Testing seven moments of three qubits

X, Y, Z are Pauli matrices. Does any state have these means?
  (a) ⟨Z₃⟩ = 0, ⟨X₁X₂⟩ = −0.7, ⟨X₁X₃⟩ = 0.1, ⟨X₂X₃⟩ = 0.6, ⟨Z₁X₂⟩ = −0.6, ⟨Z₁X₃⟩ = −0.8, ⟨X₁X₂Z₃⟩ = −0.5
  (b) ⟨Z₃⟩ = −0.2, ⟨X₁X₂⟩ = −0.4, ⟨X₁X₃⟩ = 1, ⟨X₂X₃⟩ = −0.4, ⟨Z₁X₂⟩ = 0.2, ⟨Z₁X₃⟩ = −0.4, ⟨X₁X₂Z₃⟩ = 0.4
  (c) ⟨Z₃⟩ = 0.1, ⟨X₁X₂⟩ = 0.2, ⟨X₁X₃⟩ = −0.5, ⟨X₂X₃⟩ = −0.1, ⟨Z₁X₂⟩ = −0.3, ⟨Z₁X₃⟩ = −0.8, ⟨X₁X₂Z₃⟩ = 0.9
  (d) ⟨Z₃⟩ = 0.5, ⟨X₁X₂⟩ = 0.9, ⟨X₁X₃⟩ = 0, ⟨X₂X₃⟩ = −0.4, ⟨Z₁X₂⟩ = −0.3, ⟨Z₁X₃⟩ = −0.4, ⟨X₁X₂Z₃⟩ = 0.5

(a) For A = x₁ + x₂·Z₁X₂ + x₃·X₁X₃ + x₄·X₂X₃ + x₅·iX₂Y₃ with real x, every state has ⟨A†A⟩ = xᵀMx ≥ 0. Here Mᵢⱼ is the real part of ⟨Oᵢ†Oⱼ⟩, for the operators O in A:
  M₁₁ = 1; M₁₂ = ⟨Z₁X₂⟩; M₁₃ = ⟨X₁X₃⟩; M₁₄ = ⟨X₂X₃⟩; M₁₅ = 0
  M₂₂ = 1; M₂₃ = 0; M₂₄ = ⟨Z₁X₃⟩; M₂₅ = 0
  M₃₃ = 1; M₃₄ = ⟨X₁X₂⟩; M₃₅ = −⟨X₁X₂Z₃⟩
  M₄₄ = 1; M₄₅ = −⟨Z₃⟩
  M₅₅ = 1
With the given numbers, M = [[1, −0.6, 0.1, 0.6, 0], [−0.6, 1, 0, −0.8, 0], [0.1, 0, 1, −0.7, 0.5], [0.6, −0.8, −0.7, 1, 0], [0, 0, 0.5, 0, 1]]. No principal 2 × 2 minor is negative. Completing squares,
  10xᵀMx = (5/2)(x₃ + 2x₅)² + (2/5)(−3x₁ + 5x₂ − 4x₄)² + (1/30)(2x₁ + 15x₃ − 14x₄)² + (2/705)(47x₁ + 16x₄)² − (172/47)x₄².

The squared forms are independent, so a negative coefficient makes xᵀMx negative for some x, and no state has these means. For example, A = 1 − Z₁X₂ − 2X₁X₃ − 2X₂X₃ + iX₂Y₃ demands 11 − 2⟨Z₁X₂⟩ − 4⟨X₁X₃⟩ − 4⟨X₂X₃⟩ + 4⟨Z₁X₃⟩ + 8⟨X₁X₂⟩ + 4⟨X₁X₂Z₃⟩ + 4⟨Z₃⟩ ≥ 0, but 11 − 2·(−0.6) − 4·0.1 − 4·0.6 + 4·(−0.8) + 8·(−0.7) + 4·(−0.5) = −1.4.

(b) With the given numbers, M = [[1, 0.2, 1, −0.4, 0], [0.2, 1, 0, −0.4, 0], [1, 0, 1, −0.4, −0.4], [−0.4, −0.4, −0.4, 1, 0.2], [0, 0, −0.4, 0.2, 1]]. Completing squares,
  5xᵀMx = (1/5)(x₁ + 5x₂ − 2x₄)² + (1/5)(−2x₃ + x₄ + 5x₅)² + (4/25)(−2x₁ − 2x₃ + 5x₄)² + (1/2225)(109x₁ + 89x₃)² − (105/89)x₁².

No state has these means: A = 2 − 2X₁X₃ − iX₂Y₃ demands 9 − 8⟨X₁X₃⟩ − 4⟨X₁X₂Z₃⟩ ≥ 0, but 9 − 8 − 4·0.4 = −0.6.

(c) With the given numbers, M = [[1, −0.3, −0.5, −0.1, 0], [−0.3, 1, 0, −0.8, 0], [−0.5, 0, 1, 0.2, −0.9], [−0.1, −0.8, 0.2, 1, −0.1], [0, 0, −0.9, −0.1, 1]]. Completing squares,
  10xᵀMx = (1/10)(−3x₁ + 10x₂ − 8x₄)² + (1/10)(−9x₃ − x₄ + 10x₅)² + (1/190)(−50x₁ + 19x₃ + 11x₄)² + (16/1615)(−3x₁ + 17x₄)² − (141/34)x₁².

No state has these means: A = 2 + Z₁X₂ + 3X₁X₃ + X₂X₃ + 3iX₂Y₃ demands 24 + 4⟨Z₁X₂⟩ + 12⟨X₁X₃⟩ + 4⟨X₂X₃⟩ + 2⟨Z₁X₃⟩ + 6⟨X₁X₂⟩ − 18⟨X₁X₂Z₃⟩ − 6⟨Z₃⟩ ≥ 0, but 24 + 4·(−0.3) + 12·(−0.5) + 4·(−0.1) + 2·(−0.8) + 6·0.2 − 18·0.9 − 6·0.1 = −0.8.

(d) With the given numbers, M = [[1, −0.3, 0, −0.4, 0], [−0.3, 1, 0, −0.4, 0], [0, 0, 1, 0.9, −0.5], [−0.4, −0.4, 0.9, 1, −0.5], [0, 0, −0.5, −0.5, 1]]. Completing squares,
  10xᵀMx = (5/2)(−x₃ − x₄ + 2x₅)² + (1/30)(15x₃ + 13x₄)² + (4/105)(−15x₁ − 15x₂ + 7x₄)² + (1/70)(10x₁ − 81x₂)² − (923/10)x₂².

No state has these means: A = 1 + Z₁X₂ − X₁X₃ + 2X₂X₃ demands 7 + 2⟨Z₁X₂⟩ − 2⟨X₁X₃⟩ + 4⟨X₂X₃⟩ + 4⟨Z₁X₃⟩ − 4⟨X₁X₂⟩ ≥ 0, but 7 + 2·(−0.3) + 4·(−0.4) + 4·(−0.4) − 4·0.9 = −0.4.